8 + 8 unequal charges on the sphere S⁴ with the logarithmic repulsion −ln r

16 classical particles lie on the unit sphere in ℝ⁵: 8 of kind A with charge q = 1 and 8 of kind B with charge q = 2. A pair at chord distance r has the energy qq′ times −ln r. Enclose the lowest total energy E₀.

Bounds are rounded outwards (lower ones down, upper ones up). Unless stated otherwise, gaps come from the printed bounds, and shares of the gap are rounded so that they add up.

With t = x·y = 1 − r²/2, two unit charges have f(t) = −½ ln(2 − 2t). The zonal polynomials of S⁴ are P₁ = t, P₂ = (5t² − 1)/4, P₃ = (7t³ − 3t)/4, P₄ = (21t⁴ − 14t² + 1)/8, … By the addition theorem, Σ_ij z_i z_j P_k(t_ij) ≥ 0 for any weights z.

First take z = q. Then any h = Σ c_k P_k ≤ f with c₁, c₂, … ≥ 0 gives E₀ ≥ [576c₀ − 40h(1)]/2, as Σq = 24 and Σq² = 40. That is the Delsarte–Yudin problem for M = 72/5 ≈ 14.4 equal particles. If their low multipoles vanished, a particle's partners would have Σ t^j = M⟨t^j⟩ − 1, with the uniform average ⟨t^j⟩, that is −1, 1.88, −1, 0.2343, … The best h of degree m touches f at the nodes t of their Gauss or Radau rule, with weights w, and proves 20 Σ w f. The table uses the unrounded t and w.
m | t (w) | f(t) | lower bound
1 | −0.075 (13.4) | −0.3826 | −102.53
2 | −1 (1.82), 0.071 (11.58) | −0.6931, −0.3098 | −96.99
3 | −0.640 (3.97), 0.164 (9.43) | −0.5939, −0.2572 | −95.688

A single h touches f at the same t for all pairs, whatever their charges. Instead give pairs of the kinds a and b their own h_ab = c_ab + Σ G_k[a, b] P_k ≤ f. If the matrices G_k are positive semidefinite, each multipole term T_k = ½ Σ_ij q_i q_j G_k[a_i, a_j] P_k(t_ij) is nonnegative, and E is a constant plus Σ_pairs qq′(f − h_ab) + Σ T_k. A certificate of degree 3, checked in interval arithmetic, is
h_AA = −0.29149 + 0.5764 P₁ + 0.2421 P₂ + 0.097 P₃
h_AB = −0.29524 + 0.5551 P₁ + 0.2105 P₂ + 0.0642 P₃
h_BB = −0.30088 + 0.5347 P₁ + 0.1831 P₂ + 0.0425 P₃
The G_k pass an exact positivity test, with determinants 6.5×10⁻⁵, 1.8×10⁻⁵, 8.6×10⁻⁷. The constant is qq′c_ab for each pair, less ½q² Σ_k G_k[a, a] for each particle:
E₀ ≥ 28 × (−0.29149) + 128 × (−0.29524) + 112 × (−0.30088) − 4 × 0.9155 − 16 × 0.7603 = −95.4778.

Semidefinite programs give the best certificates. The middle columns are the dual optimum's nearest shell with at least 0.05 partners, as t (partners), and are uncertified.
degree | A around A | A around B | B around B | lower bound | seconds
1 | −0.013 (7) | −0.059 (8) | −0.107 (7) | −102.47 | 0.08
2 | 0.176 (6.6) | 0.097 (6.46) | 0.011 (6.4) | −96.90 | 0.1
3 | 0.382 (3.42) | 0.206 (5.7) | 0.049 (5.48) | −95.471 | 0.2
4 | 0.382 (3.42) | 0.206 (5.7) | 0.049 (5.48) | −95.471 | 0.2
7 | 0.382 (3.42) | 0.206 (5.7) | 0.049 (5.48) | −95.471 | 0.3
14 | 0.382 (3.42) | 0.206 (5.7) | 0.049 (5.48) | −95.471 | 0.6

The best of 800 numerical descents has its nearest pairs in these ranges (up to four in a row).
pairs | t (partners) | energy of all such pairs
A around A | 0.35 (6), −0.3 (1) | −5.044
A around B | 0.2 (4), −0.57 (4) | −51.591
B around B | 0.1 (6), −0.81 (1) | −38.720
So −95.471 ≤ E₀ ≤ −95.355. Relative to the correlation energy (the 21.26 saved over random positions), the gap is 1.6% with a single h of degree 3, and with matrices 33% at degree 1, 7.3% at 2, 0.55% at 3, 0.55% at 4, 0.55% at 7 and 0.55% at 14.

From unrounded values, the last gap comes from T₃ (67%), f − h on AA pairs (12%), T₂ (10%), f − h on BB pairs (8%) and other terms, each no larger (3% in all). In the degree-14 certificate, the top eigenvectors of G₁, G₂, …, times the charges, weight a B 1.93, 1.74, 1.32 times as much as an A, against the charge ratio 2.